SU(3) electrons at fillings 2/5, 2/3 and 5/3 of the lowest Landau level, above a metal gate

Electrons with three degenerate flavours on the infinite plane are confined to the lowest Landau level, with ν particles per flux quantum. Lengths are in magnetic lengths ℓ, and energies in e²/ℓ. A metal plane at distance 3 gives each charge an opposite image. The pair potential is v(r) = 1/r − 1/√(r² + 36), with transform v̂(k) = 2π(1 − exp(−6k))/k. We bound ε, the least interaction energy per particle less the uniform mean field, over all flavour states, in this projected model.

Bounds are rounded outwards: lower ones and their terms down, and upper ones (the trial states' energies) up. Gaps and percentages come from the printed numbers.

The guiding centres Rⱼ have a structure factor s = ⟨|Σⱼ exp(ik·Rⱼ)|²⟩/N ≥ 0, averaged over angles and without the mean density's peak. Write x = k² and [f] = ∫s f exp(−x/2) dx. A particle has on average aₘ = 2ν − 2(−1)ᵐ + [Lₘ] ≥ 0 partners of relative angular momentum m, with Laguerre's Lₘ(x). Swapping a pair's flavours gives −(−1)ᵐ, so the SU(3) generators' structure factor, also nonnegative, has moments [Lₘ]′ = 16/3 − (4/3)aₘ for even m and −16/3 + (2/3)aₘ for odd m. Pairs of holes can't be negative in number either, so aₘ ≥ 16 − 24/ν for odd m and 8 − 12/ν for even m. With U = v̂/(4π), ε = ε₀ + [U]/2, where ε₀ = −½∫U exp(−x/2) dx = −0.5455, rounded down. Since s ≥ 0, any W ≤ U has [W] ≤ [U], and any Y ≥ 0 has [Y] ≥ 0. A certificate is a W whose moment the constraints bound from below. Interval arithmetic proves each inequality for all x > 0.

ν = 2/5.
W = (1109/3000)L₀ + 0.042L₁ = 247/600 − 0.042x ≤ U
Y = 0.001L₀ ≥ 0

x | 0.5 | 1 | 2 | 3.3 | 7 | 10 | 15
U | 0.6969 | 0.4988 | 0.3535 | 0.2752 | 0.1890 | 0.1581 | 0.1291
W | 0.3907 | 0.3697 | 0.3277 | 0.2731 | 0.1177 | −0.0083 | −0.2183
Y | 0.0010 | 0.0010 | 0.0010 | 0.0010 | 0.0010 | 0.0010 | 0.0010

So [W] − [Y]′ = 0.65 − (247/300)ν + 0.371a₀ + 0.042a₁, and ε ≥ −0.5455 + 0.1603 = −0.3852.

ν = 2/3.
W = 0.289L₀ + 0.017L₁ = 0.306 − 0.017x ≤ U

x | 0.5 | 1 | 2 | 4 | 6 | 10 | 15
U | 0.6969 | 0.4988 | 0.3535 | 0.2500 | 0.2041 | 0.1581 | 0.1291
W | 0.2975 | 0.2890 | 0.2720 | 0.2380 | 0.2040 | 0.1360 | 0.0510

So [W] = 0.544 − 0.612ν + 0.289a₀ + 0.017a₁, and ε ≥ −0.5455 + 0.0680 = −0.4775.

ν = 5/3. No short certificate was found that gains much.

Upper bounds come from Hartree–Fock states with full flavours and one partly filled. Uniform occupation f of a flavour gives its particles fε₀.

State | ν = 2/5 | ν = 2/3 | ν = 5/3
uniform occupation | −0.218 | −0.363 | −0.472
stripes | −0.315 (period 4.1) | −0.415 (period 4.3) | −0.493 (period 4.3)
triangular Wigner crystal | −0.332 | −0.427 (of holes) | −0.498 (of holes)
triangular crystal of 2-particle bubbles | −0.311 | −0.409 (of holes) | −0.490 (of holes)

Optimized lower bounds follow, first from the pair constraints up to a given m, and last with one group of them left out.

Constraints | ν = 2/5 | ν = 2/3 | ν = 5/3 | Time
s ≥ 0 alone | −0.546 | −0.546 | −0.546 | –
m ≤ 1 | −0.382 | −0.478 | −0.546 | 0.03 s
m ≤ 3 | −0.378 | −0.478 | −0.546 | 0.04 s
m ≤ 5 | −0.378 | −0.477 | −0.546 | 0.06 s
m ≤ 7 | −0.378 | −0.477 | −0.546 | 0.08 s
m ≤ 11 | −0.377 | −0.477 | −0.546 | 0.1 s
m ≤ 15 | −0.377 | −0.477 | −0.546 | 0.2 s
m ≤ 19 | −0.377 | −0.477 | −0.546 | 0.2 s
m ≤ 19 without aₘ ≥ 0 | −0.546 | −0.546 | −0.546 | –
m ≤ 19 without the flavour channel | −0.377 | −0.477 | −0.546 | –
m ≤ 19 without hole pairs | – | – | −0.546 | –

With gaps relative to the best trial energy:
At ν = 2/5, −0.377 ≤ ε ≤ −0.332 (14%); at maximal polarization, the pair constraints of the one partly filled flavour give ε ≥ −0.375.
At ν = 2/3, −0.477 ≤ ε ≤ −0.427 (12%); at maximal polarization, the pair constraints of the one partly filled flavour give ε ≥ −0.444.
At ν = 5/3, −0.546 ≤ ε ≤ −0.498 (9.6%); at maximal polarization, the pair constraints of the one partly filled flavour give ε ≥ −0.505.

The first amplitudes at the relaxations' optima are uncertified, and 0 means under 0.0005. They're left out for ν = 5/3.

m | 0 | 1 | 2 | 3 | 4 | 5 | 6 | 7
pseudopotential Vₘ | 0.728 | 0.292 | 0.187 | 0.137 | 0.107 | 0.0878 | 0.0737 | 0.0632
ν = 2/5: aₘ with pair constraints | 0 | 0 | 0 | 0.19 | 5.44 | 0.31 | 0 | 0
in the best trial state | 0 | 0.58 | 0 | 2.01 | 0 | 2.11 | 0 | 1.28
ν = 2/3: aₘ with pair constraints | 0 | 0 | 4.59 | 1.18 | 0 | 0 | 0 | 3.36
in the best trial state | 0 | 2.14 | 0 | 2.70 | 0 | 3.04 | 0 | 2.76